Landau levels with both Rashba and Dresselhaus coupling

An electron in the continuum plane has H = ½π² + (σ_xπ_y − σ_yπ_x) + ½(σ_xπ_x − σ_yπ_y) + 0.25σ_z, with π = p + 0.25(−y, x) for a field B = 0.5, Pauli matrices σ and ħ = m = e = 1. With n the Landau index, the parity (−1)ⁿσ_z is conserved. Enclose E, the second Landau level of parity −1.

Bounds, including intermediate ones, are rounded outwards (lower ones down, upper ones up). Relative gaps come from the printed numbers.

The state (n, σ_z) has energy ½(n + ½) + 0.25σ_z. The Rashba term joins (n, ↑) to (n + 1, ↓), with the squared element 2·0.5·1²(n + 1) = (n + 1). The Dresselhaus term joins (n, ↓) to (n + 1, ↑), with 0.25(n + 1). The sector is a chain with energies aᵢ and bonds bᵢ from i to i + 1:
i | n, spin | aᵢ | bᵢ²
0 | 0, ↓ | 0 | 0.25
1 | 1, ↑ | 1 | 2
2 | 2, ↓ | 1 | 0.75
3 | 3, ↑ | 2 | 4
4 | 4, ↓ | 2 | 1.25
5 | 5, ↑ | 3 | 6
6 | 6, ↓ | 3 | 1.75
7 | 7, ↑ | 4 | 8
8 | 8, ↓ | 4 | 2.25
9 | 9, ↑ | 5 | 10
10 | 10, ↓ | 5 | 2.75
11 | 11, ↑ | 6 | 12
12 | 12, ↓ | 6 | 3.25
13 | 13, ↑ | 7 | 14

Cutting the chain gives upper bounds. For lower bounds, Cauchy–Schwarz trades each bond b of the tail for shifts −w and −b²/w of its two sites. If the tail then stays above ε, there are at most as many levels below ε as negative pivots dᵢ = aᵢ − ε − bᵢ²/dᵢ₊₁.

Keep 6 sites, with w alternating between 2.4 and 0.87 from b₅ on. Site 6 becomes 3 − 0.87 − 6/2.4 ≥ −0.37, and site 7 becomes 4 − 2.4 − 1.75/0.87 ≥ −0.42. Every two sites these rise by 0.17 and 0.43. At ε = −0.44:
  d₅ = 3.44 − 2.4 ≈ 1.04
  d₄ = 2.44 − 1.25/1.04 ≈ 1.23808
  d₃ = 2.44 − 4/1.23808 ≈ −0.7908
  d₂ = 1.44 + 0.75/0.7908 ≈ 2.3884
  d₁ = 1.44 − 2/2.3884 ≈ 0.603
  d₀ = 0.44 − 0.25/0.603 ≈ 0.025
With one negative pivot, E ≥ −0.44. The plain cut at ε = −0.20 has
  d₅ = 3.2
  d₄ = 2.2 − 1.25/3.20 ≈ 1.809375
  d₃ = 2.2 − 4/1.809375 ≈ −0.01071
  d₂ = 1.2 + 0.75/0.01071 ≈ 71.2
  d₁ = 1.2 − 2/71.2 ≈ 1.172
  d₀ = 0.2 − 0.25/1.172 ≈ −0.013
With two negative pivots, E ≤ −0.20.

Keep 12 sites, with w alternating between 2.1 and 0.63 from b₁₁ on. Site 12 becomes 6 − 0.63 − 12/2.1 ≥ −0.34429, and site 13 becomes 7 − 2.1 − 3.25/0.63 ≥ −0.25874. Every two sites these rise by 0.048 and 0.21. At ε = −0.40702:
  d₁₁ = 6.40702 − 2.1 ≈ 4.30702
  d₁₀ = 5.40702 − 2.75/4.30702 ≈ 4.768527492
  d₉ = 5.40702 − 10/4.768527492 ≈ 3.309936568
  d₈ = 4.40702 − 2.25/3.309936568 ≈ 3.72724866
  d₇ = 4.40702 − 8/3.72724866 ≈ 2.26066468
  d₆ = 3.40702 − 1.75/2.26066468 ≈ 2.63291139
  d₅ = 3.40702 − 6/2.63291139 ≈ 1.12817384
  d₄ = 2.40702 − 1.25/1.12817384 ≈ 1.29903473
  d₃ = 2.40702 − 4/1.29903473 ≈ −0.6721894
  d₂ = 1.40702 + 0.75/0.6721894 ≈ 2.522777
  d₁ = 1.40702 − 2/2.522777 ≈ 0.614243
  d₀ = 0.40702 − 0.25/0.614243 ≈ 0.000015
With one negative pivot, E ≥ −0.40702. The plain cut at ε = −0.40653 has
  d₁₁ = 6.40653
  d₁₀ = 5.40653 − 2.75/6.40653 ≈ 4.9772805
  d₉ = 5.40653 − 10/4.9772805 ≈ 3.3974007
  d₈ = 4.40653 − 2.25/3.3974007 ≈ 3.74425899
  d₇ = 4.40653 − 8/3.74425899 ≈ 2.26992566
  d₆ = 3.40653 − 1.75/2.26992566 ≈ 2.63557964
  d₅ = 3.40653 − 6/2.63557964 ≈ 1.12999094
  d₄ = 2.40653 − 1.25/1.12999094 ≈ 1.30032644
  d₃ = 2.40653 − 4/1.30032644 ≈ −0.6696206
  d₂ = 1.40653 + 0.75/0.6696206 ≈ 2.526567
  d₁ = 1.40653 − 2/2.526567 ≈ 0.614942
  d₀ = 0.40653 − 0.25/0.614942 ≈ −0.000012
With two negative pivots, E ≤ −0.40653.

In exact arithmetic, with gaps relative to the cyclotron energy 0.5:
sites | first w | lower | upper | relative gap | seconds
2 | 2 | −0.9 | 1.3 | 4.4 | 0.03
3 | 0.87 | −0.9 | 0.2 | 2.2 | 0.04
4 | 2.3 | −0.68 | 0.09 | 1.5 | 0.04
5 | 1.1 | −0.61 | −0.12 | 0.98 | 0.04
6 | 2.4 | −0.44 | −0.20 | 0.48 | 0.04
8 | 2.2 | −0.410 | −0.359 | 0.10 | 0.04
10 | 2.1 | −0.4071 | −0.4006 | 0.013 | 0.04
12 | 2.1 | −0.40702 | −0.40653 | 9.8e-4 | 0.04
15 | 0.61 | −0.4070057 | −0.4070032 | 5.0e-6 | 0.04
18 | 2.1 | −0.407005605 | −0.407005591 | 2.8e-8 | 0.04

The eigenstate's weights on sites 0 to 11 are about 0.2018, 0.1337, 0.0420, 0.0698, 0.1653, 0.1624, 0.1405, 0.0481, 0.0277, 0.0057, 0.0025 and 3.6e-4, with the rest further along (uncertified). The unrounded weights of all sites give ⟨σ_z⟩ ≈ −0.160.

The first three levels of each parity:
parity | level | lower | upper
+1 | 1 | −0.90241 | −0.90240
+1 | 2 | −0.46198 | −0.46197
+1 | 3 | −0.00159 | −0.00158
−1 | 1 | −0.89290 | −0.89289
−1 | 2 | −0.40701 | −0.40700
−1 | 3 | 0.03297 | 0.03298
The ground level has parity +1, and the first gap lies between 0.00950 and 0.00952, against 0.5 without spin–orbit coupling.